Lowest level of a polyomino of 18 squares with attractive walls

· A B C ·
· D E F G
· H I J K
L M N O P
Q R · · ·

In the union of these 18 unit squares, a particle has the energy ∫|∇ψ|² + ∮αψ², so that ∂ψ/∂n + αψ = 0 on the boundary. Here α = −1.5 on every wall. Bound the lowest eigenvalue λ, in the continuum. Also bound s = ∫ψ² over the walls with α = −1.5, for the normalized ground state.

Bounds are rounded outwards (lower ones down, upper ones up). Gaps and the bounds on s come from the printed numbers.

A constant ψ gives λ ≤ (−1.5×20)/18 = −5/3. Along a straight run of squares, the energy per unit probability is at least the lowest level of an interval with the same length and end coefficients.

direction | runs | length | α at the ends | level ≥
along x | ABC | 3 | −1.5, −1.5 | −2.344
along x | DEFG, HIJK | 4 | −1.5, −1.5 | −2.272
along x | LMNOP | 5 | −1.5, −1.5 | −2.255
along x | QR | 2 | −1.5, −1.5 | −2.631
along y | ADHMR | 5 | −1.5, −1.5 | −2.255
along y | BEIN, CFJO | 4 | −1.5, −1.5 | −2.272
along y | GKP | 3 | −1.5, −1.5 | −2.344
along y | LQ | 2 | −1.5, −1.5 | −2.631

No square's two runs are cheaper than Q's, so slicing gives λ ≥ −5.262.

From above, try a piecewise bilinear ψ with these corner values:

 ·  0  0  0  0  ·
 ·  0  0  0  0  0
 ·  0  0  0  0  0
 9  1  0  0  0  0
 4  1  1  0  0  0
13  4  9  ·  ·  ·

Summed over A to R, ∫|∇ψ|² = (0 + 0 + 0 + 0 + 0 + 0 + 0 + 4 + 0 + 0 + 0 + 244 + 4 + 4 + 0 + 0 + 468 + 244)/6 = 484/3 and ∫ψ² = (0 + 0 + 0 + 0 + 0 + 0 + 0 + 4 + 0 + 0 + 0 + 622 + 22 + 4 + 0 + 0 + 1314 + 622)/36 = 647/9. The integral of ψ² is 308 where α = −1.5. So λ ≤ −2706/647 ≤ −4.182.

Hersch's method gives each shared edge its own number p, and adds p∫ψ² over that edge to the energy on one side and −p∫ψ² on the other, which changes nothing in total. Each square then separates into intervals with these Robin coefficients at their ends (α at walls), and λ is at least the lowest square's level. The table gives each interval's two coefficients and its ground state, with rounded constants and coordinates measured within the square, and adds up the exact levels, each rounded down.

square | x ends: ground state | y ends: ground state | level ≥
A | (−1.5, 1.4): cosh(1.51(1−x) + 1.7) | (−0.28, −1.5): cosh(1.66y − 0.17) | −2.267 − 2.758 = −5.025
B | (−1.4, 0.09): cosh(1.52(1−x) + 0.059) | (−0.16, −1.5): cosh(1.64y − 0.098) | −2.321 − 2.700 = −5.021
C | (−0.09, −1.5): cosh(1.63x − 0.055) | (0.94, −1.5): cosh(1.53y + 0.71) | −2.669 − 2.353 = −5.022
D | (−1.5, 1.49): cosh(1.50(1−x) + 2.8) | (−1.58, 0.28): cosh(1.66(1−y) + 0.17) | −2.252 − 2.766 = −5.018
E | (−1.49, 1.13): cosh(1.51(1−x) + 0.97) | (−1.55, 0.16): cosh(1.65(1−y) + 0.097) | −2.284 − 2.715 = −4.999
F | (−1.13, −0.94): cosh(1.58(1−x) − 0.68) | (−1.13, −0.94): cosh(1.58(1−y) − 0.68) | −2.501 − 2.501 = −5.002
G | (0.94, −1.5): cosh(1.53x + 0.71) | (−0.09, −1.5): cosh(1.63y − 0.055) | −2.353 − 2.669 = −5.022
H | (−1.5, 1.58): sinh(1.50(1−x) + 1.8) | (−1.66, 1.58): cosh(1.66(1−y) + 1.8) | −2.238 − 2.766 = −5.004
I | (−1.58, 1.55): cosh(1.58(1−x) + 2.3) | (−1.58, 1.55): cosh(1.58(1−y) + 2.3) | −2.501 − 2.501 = −5.002
J | (−1.55, 0.16): cosh(1.65(1−x) + 0.097) | (−1.49, 1.13): cosh(1.51(1−y) + 0.97) | −2.715 − 2.284 = −4.999
K | (−0.16, −1.5): cosh(1.64x − 0.098) | (−1.4, 0.09): cosh(1.52(1−y) + 0.059) | −2.700 − 2.321 = −5.021
L | (−1.5, 1.58): sinh(1.50(1−x) + 1.8) | (−0.33, −1.5): cosh(1.67y − 0.20) | −2.238 − 2.784 = −5.022
M | (−1.58, 1.66): sinh(1.58(1−x) + 1.8) | (−1.58, 1.66): sinh(1.58(1−y) + 1.8) | −2.486 − 2.486 = −4.972
N | (−1.66, 1.58): cosh(1.66(1−x) + 1.8) | (−1.5, 1.58): sinh(1.50(1−y) + 1.8) | −2.766 − 2.238 = −5.004
O | (−1.58, 0.28): cosh(1.66(1−x) + 0.17) | (−1.5, 1.49): cosh(1.50(1−y) + 2.8) | −2.766 − 2.252 = −5.018
P | (−0.28, −1.5): cosh(1.66x − 0.17) | (−1.5, 1.4): cosh(1.51(1−y) + 1.7) | −2.758 − 2.267 = −5.025
Q | (−1.5, 0.33): cosh(1.58(1−x) + 0.21) | (−1.5, 0.33): cosh(1.58(1−y) + 0.21) | −2.513 − 2.513 = −5.026
R | (−0.33, −1.5): cosh(1.67x − 0.20) | (−1.5, 1.58): sinh(1.50(1−y) + 1.8) | −2.784 − 2.238 = −5.022

Hence λ ≥ −5.026, set by Q. Subdividing tightens this. Each row below uses the optimal p on its grid for the lower bound, and Rayleigh–Ritz with piecewise biquadratic functions for the upper one. Graded parts grow as 1:3:5:… from both ends.

parts per side | numbers p | functions | lower | upper | gap/(−upper) | time
1 | 26 | 93 | −5.022 | −4.942 | 1.6% | 9 ms
2 equal | 124 | 329 | −4.987 | −4.968 | 0.38% | 20 ms
4 graded | 536 | 1233 | −4.9769 | −4.9717 | 0.10% | 60 ms
8 graded | 2224 | 4769 | −4.9738 | −4.9725 | 0.026% | 0.2 s
16 graded | 9056 | 18753 | −4.97294 | −4.97261 | 0.0066% | 1.0 s

If α = −1.5 is changed to β, the old ground state shows that the new level is at most −4.97261 + (β + 1.5)s.

β | lower | upper | hence
−2.25 | −10.389 | −10.388 | s ≤ 7.23
−1.65 | −5.8797 | −5.8791 | s ≤ 6.05
−1.35 | −4.1497 | −4.1490 | s ≥ 5.48
−0.75 | −1.6128 | −1.6122 | s ≥ 4.47

The best biquadratic trial state has s = 5.76, with 39.1% along the left of LQ, 39.1% along the bottom of QR, 10.8% along the top of L, 10.8% along the right of R and 0.2% along the other six.